Choosing moments to bound the energy of a seven-site cluster with nine bonds in the Hubbard model

The seven sites have one orbital each, and the nine bonds are 1–2–3–4–5, 1–4, 2–5, 2–6, 3–7 and 4–6. The Hamiltonian is H = −t Σ hᵢⱼ + U Σ nᵢ↑nᵢ↓, where hᵢⱼ = Σσ (c†ᵢσ cⱼσ + h.c.) hops along a bond. Here t = 1 and U = 8, so energies are in units of t.

E₀ is the lowest energy of this finite lattice model with four electrons. Which of 11 families of constraints raise a lower bound on it most cheaply?

Bounds are rounded outwards (lower ones down, upper ones up), and in the table of candidates, shares between 1.5% and 2% are rounded down. Unless stated otherwise, gaps and percentages come from the printed numbers.

The one-electron levels are ±2.877, ±0.852 and 0 (three times), so four free electrons close a shell below a gap of 0.852, at a total of −7.46. With the interaction, the best determinant found, which breaks spin symmetry with |n↑ − n↓| up to 0.75, gives E₀ ≤ −4.568, and a Lanczos vector of spin 1 over 441 determinants gives E₀ ≤ −5.301. Their difference, 0.733, serves as the correlation energy.

A ground state makes the matrix ⟨A†B⟩ positive semidefinite for A, B in any list of operators, and has ⟨A†(Σnᵢ − 4)⟩ = 0, so the least ⟨H⟩ under these conditions is a lower bound. The first list has 1, cᵢσ, nᵢ, nᵢ↑nᵢ↓, cᵢ↑cᵢ↓, the spins Sᵢ and their adjoints. Averaging over spin rotations and the 12 permutations of the sites that preserve H leaves 62 unknown moments, and the bound is −7.457, which up to rounding is no better than dropping the interaction. No state has the optimal moments found. They make site 3 empty, single and double with probabilities p₀ = 0.000, p₁ = 1.000 and p₂ = 0.000, for which Cauchy–Schwarz limits √(⟨h₂₃⟩² + ⟨h₃₄⟩² + ⟨h₃₇⟩²) to √(8p₁)(√p₀ + √p₂) = 0.00, yet they have √(0.536² + 0.536² + 1.851²) = 2.00.

At site 3 the equations of motion are
  [c₃↑, H] = −c₂↑ − c₄↑ − c₇↑ + 8n₃↓c₃↑,
  [n₃↓c₃↑, H] = 8n₃↓c₃↑ − (n₃↓c₂↑ − S⁻₃c₂↓ + c†₂↓c₃↑c₃↓) − (n₃↓c₄↑ − S⁻₃c₄↓ + c†₄↓c₃↑c₃↓) − (n₃↓c₇↑ − S⁻₃c₇↓ + c†₇↓c₃↑c₃↓).
They suggest some of these 11 candidates, each taken together with adjoints, spin-rotated images and i ↔ j:
- Hubbard operators: nᵢ↓cᵢ↑ on the 7 sites
- bond hops: c†ᵢσ cⱼσ′ on the 9 bonds
- bond pairs: cᵢσ cⱼσ′ on the 9 bonds
- spin-dressed electrons: Sᶻᵢcⱼ↑ + S⁻ᵢcⱼ↓ on the 9 bonds
- charge-dressed electrons: nᵢcⱼ↑ on the 9 bonds
- pair-dressed holes: c†ⱼ↓cᵢ↑cᵢ↓ on the 9 bonds
- electron triples: cᵢ↑cᵢ↓cⱼ↑ on the 9 bonds
- assisted hops: Σσ (nᵢ,−σ − ½)c†ᵢσ cⱼσ on the 9 bonds
- distant spin dressings: Sᶻᵢcₖ↑ + S⁻ᵢcₖ↓ on the 9 pairs i, k two bonds apart
- distant pairs: cᵢσ cₖσ′ on the 9 pairs i, k two bonds apart
- two-site density matrices: ρ ⪰ 0 on the 9 bonds

Each round tries every candidate left. The table gives the share of the remaining gap that it closes, and in brackets the moments that it adds. Of those that close at least 2% and a third of the round's largest share, the best per added moment is kept. A row ends when its family is kept. We stop after six rounds. Figures for sets whose bounds aren't printed use unrounded values.

candidate | round 1 | round 2 | round 3 | round 4 | round 5 | round 6
Hubbard operators | 64% (22) | 68% (13)
bond hops | 40% (58) | 4% (52) | 4% (52) | 7% (43) | 8% (34) | 8% (22)
bond pairs | 29% (31) | 0% (25) | 0% (25) | 3% (53) | 20% (44) | 1.8% (39)
spin-dressed electrons | 0% (53) | 2% (44) | 36% (62) | 18% (62) | 46% (88)
charge-dressed electrons | 23% (53) | 7% (44) | 14% (62) | 4% (62) | 22% (98) | 14% (98)
pair-dressed holes | 43% (48) | 31% (42) | 11% (60) | 5% (53) | 5% (78) | 13% (86)
electron triples | 0% (46) | 0% (40) | 0% (40) | 0% (40) | 0% (40) | 0% (35)
assisted hops | 40% (112) | 7% (103) | 3% (99) | 3% (94) | 10% (94) | 1% (94)
distant spin dressings | 0% (55) | 0% (55) | 41% (57) | 23% (52)
distant pairs | 0% (35) | 0% (35) | 27% (29)
two-site density matrices | 41% (9)

round | added | moments | largest block | seconds for the kept set | E₀ ≥ | gap/correlation energy
1 | two-site density matrices | 71 | 10 | 0.04 | −6.570 | 173%
2 | Hubbard operators | 84 | 10 | 0.04 | −5.709 | 56%
3 | distant pairs | 113 | 11 | 0.09 | −5.598 | 41%
4 | distant spin dressings | 165 | 20 | 0.1 | −5.529 | 31%
5 | spin-dressed electrons | 253 | 28 | 0.2 | −5.423 | 17%
6 | bond hops | 275 | 28 | 0.2 | −5.413 | 15%

The distant spin dressings work together with the Hubbard operators: they raise the bound by under 0.001 in round 2, but by 0.166 in round 3. Once the two-site density matrices are in, the gain from assisted hops falls from 0.873 to 0.094. Leaving one family out of the final set multiplies its gap by 1.11 (two-site density matrices), 8.7 (Hubbard operators), 1.06 (distant pairs), 2.1 (distant spin dressings), 1.88 (spin-dressed electrons) and 1.09 (bond hops).

Here are some uncertified moments of the optima found, beside the symmetry-averaged trial state's. Some spin correlations are left out.

moment | round 1 | round 2 | round 6 | trial state
⟨n₁⟩ | 0.581 | 0.601 | 0.612 | 0.626
⟨n₂⟩ | 0.576 | 0.555 | 0.485 | 0.491
⟨n₃⟩ | 0.593 | 0.551 | 0.561 | 0.511
⟨n₇⟩ | 0.513 | 0.536 | 0.633 | 0.630
⟨n₁↑n₁↓⟩ | 0.000 | 0.008 | 0.007 | 0.008
⟨n₂↑n₂↓⟩ | 0.000 | 0.014 | 0.012 | 0.012
⟨n₃↑n₃↓⟩ | 0.001 | 0.006 | 0.010 | 0.010
⟨n₇↑n₇↓⟩ | 0.001 | 0.001 | 0.002 | 0.001
⟨h₁₂⟩ | 0.728 | 0.680 | 0.640 | 0.632
⟨h₂₃⟩ | 0.633 | 0.577 | 0.548 | 0.543
⟨h₃₇⟩ | 0.950 | 0.928 | 0.916 | 0.895
⟨S₁·S₂⟩ | – | – | −0.054 | −0.059
⟨S₂·S₃⟩ | – | – | −0.041 | −0.039
⟨S₃·S₇⟩ | – | – | −0.063 | −0.027

The mean occupations per one-electron orbital, each rounded on its own, are:

level | round 1 | round 2 | round 6 | trial state
−2.877 | 1.984 | 1.854 | 1.765 | 1.756
−0.852 | 1.047 | 1.008 | 1.026 | 0.972
0.000 | 0.321 | 0.373 | 0.375 | 0.401
0.852 | 0.0005 | 0.012 | 0.069 | 0.048
2.877 | 0.005 | 0.007 | 0.014 | 0.022

With the multipliers checked in interval arithmetic, the families kept give −5.413 ≤ E₀ ≤ −5.301. For other values of U, here is the bracket with the first list and Hubbard operators, and the share of it that one more family closes.

U | −8 | −2 | 1 | 2 | 4 | 16
E₀ ≤ | −18.227 | −9.230 | −6.831 | −6.356 | −5.729 | −5.040
E₀ ≥ | −18.801 | −9.443 | −6.904 | −6.618 | −6.359 | −5.799
bond hops | 0% | 4% | 28% | 24% | 22% | 32%
bond pairs | 0% | 0% | 0% | 12% | 4% | 5%
spin-dressed electrons | 14% | 45% | 75% | 77% | 72% | 63%
charge-dressed electrons | 36% | 48% | 64% | 62% | 50% | 48%
pair-dressed holes | 16% | 19% | 24% | 25% | 15% | 17%
electron triples | 0% | 0% | 0% | 0% | 0% | 0%
assisted hops | 0.4% | 2% | 24% | 40% | 40% | 44%
distant spin dressings | 22% | 44% | 58% | 48% | 34% | 21%
distant pairs | 0% | 0% | 0% | 0% | 1% | 1%
two-site density matrices | 4% | 21% | 40% | 53% | 52% | 49%